Weighted Anderson clusters for the spin-(½, ½, ½, 1) Heisenberg orthogonal-dimer chain

Each cell n ∈ ℤ has spins aₙ, bₙ, cₙ and dₙ of lengths ½, ½, ½ and 1 (ħ = 1), and

H = Σₙ [aₙ·bₙ + aₙ·cₙ + bₙ·dₙ + cₙ·dₙ + 1.5 (bₙ·cₙ + dₙ·aₙ₊₁)].

Bound the ground-state energy per cell, e, by sharing each coupling among its copies in a finite cluster, equally and then optimally.

Gaps come from the printed, rounded bounds.

If the translates of K add up to H, then e is at least K's lowest level. All bounds are verified and rounded outwards. On the consecutive sites d₁, a₂, b₂, c₂, d₂ (written d₁…d₂), equal shares give

K = a₂·b₂ + a₂·c₂ + b₂·d₂ + c₂·d₂ + (3/2) (b₂·c₂ + d₁·a₂).

The sectors of K begin at −3.33303 for total spin ½ (6 multiplets), −2.625 for 3/2 (7), −0.680 for 5/2 (4) and 2.625 for 7/2 (1). So e ≥ −3.334.

On d₁…a₃, equal shares give

K = a₂·b₂ + a₂·c₂ + b₂·d₂ + c₂·d₂ + (3/2) b₂·c₂ + (3/4) (d₁·a₂ + d₂·a₃).

The sectors of K begin at −2.656 for total spin 0 (6 multiplets), −3.0981 for 1 (13), −2.046 for 2 (11), −0.375 for 3 (5) and 2.625 for 4 (1). So e ≥ −3.099.

The lowest multiplet has ⟨d₁·a₂⟩ = −0.71 and ⟨d₂·a₃⟩ = −0.86. To first order, moving part of a positive coupling to a copy with a higher mean raises the level. Optimizing and rounding gives

K = a₂·b₂ + a₂·c₂ + b₂·d₂ + c₂·d₂ + 1.5 b₂·c₂ + 0.9 d₁·a₂ + 0.6 d₂·a₃.

The sectors of K begin at −2.745 for total spin 0, −3.088 for 1, −2.071 for 2, −0.375 for 3 and 2.625 for 4. So e ≥ −3.088.

Matrix-product states of bond dimension χ give e ≤ −2.799 (χ = 2), −2.957 (χ = 4), −2.978 (χ = 8), −2.981 (χ = 16) and −2.982 (χ = 32 to 48). For 11 of the 26 clusters tried, picked by their results, the table has the lower bound with equal shares, that level's total spin, and the bound with optimized shares. A gap is the distance to −2.982 as a fraction of |e| ≈ 2.982.

cluster | spins | states | equal shares | total spin | gap | optimized | gap | time
d₁…d₂ | 5 | 72 | −3.334 | ½ | 12% | −3.334 | 12% | 0.01 s
d₁…a₃ | 6 | 144 | −3.099 | 1 | 3.9% | −3.088 | 3.6% | 0.02 s
a₁…c₂ | 7 | 192 | −3.790 | 0 | 27% | −3.088 | 3.6% | 0.03 s
a₁…d₂ | 8 | 576 | −3.375 | 0 | 13% | −3.088 | 3.6% | 0.06 s
a₁…a₃ | 9 | 1152 | −3.184 | ½ | 6.8% | −3.050 | 2.3% | 0.06 s
b₁…b₃ | 9 | 1152 | −3.170 | ½ | 6.3% | −3.066 | 2.8% | 0.09 s
c₁…c₃ | 9 | 1152 | −3.697 | ½ | 24% | −3.072 | 3.0% | 0.1 s
d₁…d₃ | 9 | 1728 | −3.123 | 1 | 4.7% | −3.044 | 2.1% | 0.1 s
b₁…c₃ | 10 | 2304 | −3.353 | 0 | 12% | −3.031 | 1.6% | 0.1 s
a₁…c₃ | 11 | 4608 | −3.450 | ½ | 16% | −3.030 | 1.6% | 0.2 s
d₁…c₄ | 12 | 13824 | −3.400 | ½ | 14% | −3.017 | 1.2% | 1 s

So −3.017 ≤ e ≤ −2.982. The lower bound comes from the row d₁…c₄, whose shares are listed below. The cluster c₁…c₃, which cuts a₁·c₁, b₁·d₁, b₁·c₁ on the left and b₃·d₃, c₃·d₃ on the right, leaves an optimized gap of 0.090, which is 1.5 times the 0.062 of d₁…d₃, which cuts b₁·d₁, c₁·d₁ on the left and d₃·a₄ on the right. On b₁…c₃ optimizing gains 0.322. With the rest kept equal, reweighting aₙ·bₙ, aₙ·cₙ, bₙ·dₙ and cₙ·dₙ alone recovers 61% of the unrounded gain; bₙ·cₙ and dₙ·aₙ₊₁ alone, 94% (separate gains need not add up).

On d₁…c₄, the rounded shares below, listed from left to right, prove e ≥ −3.017. At the optimum, some state of the lowest level gives all copies of a term one mean. The means are uncertified.

term | copies' means at equal shares | new shares | common mean at the optimum | trial state
aₙ·bₙ | −0.20, −0.35, 0.00 | 0.22, 0.58, 0.2 | −0.297 | −0.290
aₙ·cₙ | −0.20, −0.35, 0.00 | 0.22, 0.58, 0.2 | −0.297 | −0.290
bₙ·dₙ | −0.88, −0.78 | 0.48, 0.52 | −0.814 | −0.803
cₙ·dₙ | −0.88, −0.78 | 0.48, 0.52 | −0.814 | −0.803
bₙ·cₙ | 0.25, 0.25, −0.75 | 0.67, 0.86, −0.03 | 0.250 | 0.250
dₙ·aₙ₊₁ | −0.93, −0.64, −0.91 | 0.15, 0.84, 0.51 | −0.779 | −0.781

Periodic rings have the uncertified energies per cell −3.0872 for 2 cells (below [−3.017, −2.982]) and −2.8870 for 3 (above).

With coupling J on bₙ·cₙ and dₙ·aₙ₊₁, the cluster d₁…a₃ has these rounded best shares. The upper bounds use χ ≤ 16.

J | equal-share bound | shares of dₙ·aₙ₊₁ | e ≥ | e ≤
0.375 | −2.607 | 0.25, 0.125 | −2.601 | −2.542
0.75 | −2.744 | 0.45, 0.3 | −2.734 | −2.646
2.25 | −3.9375 | 1.125, 1.125 | −3.9375 | −3.937499
3 | −5.25 | 1.5, 1.5 | −5.25 | −5.249999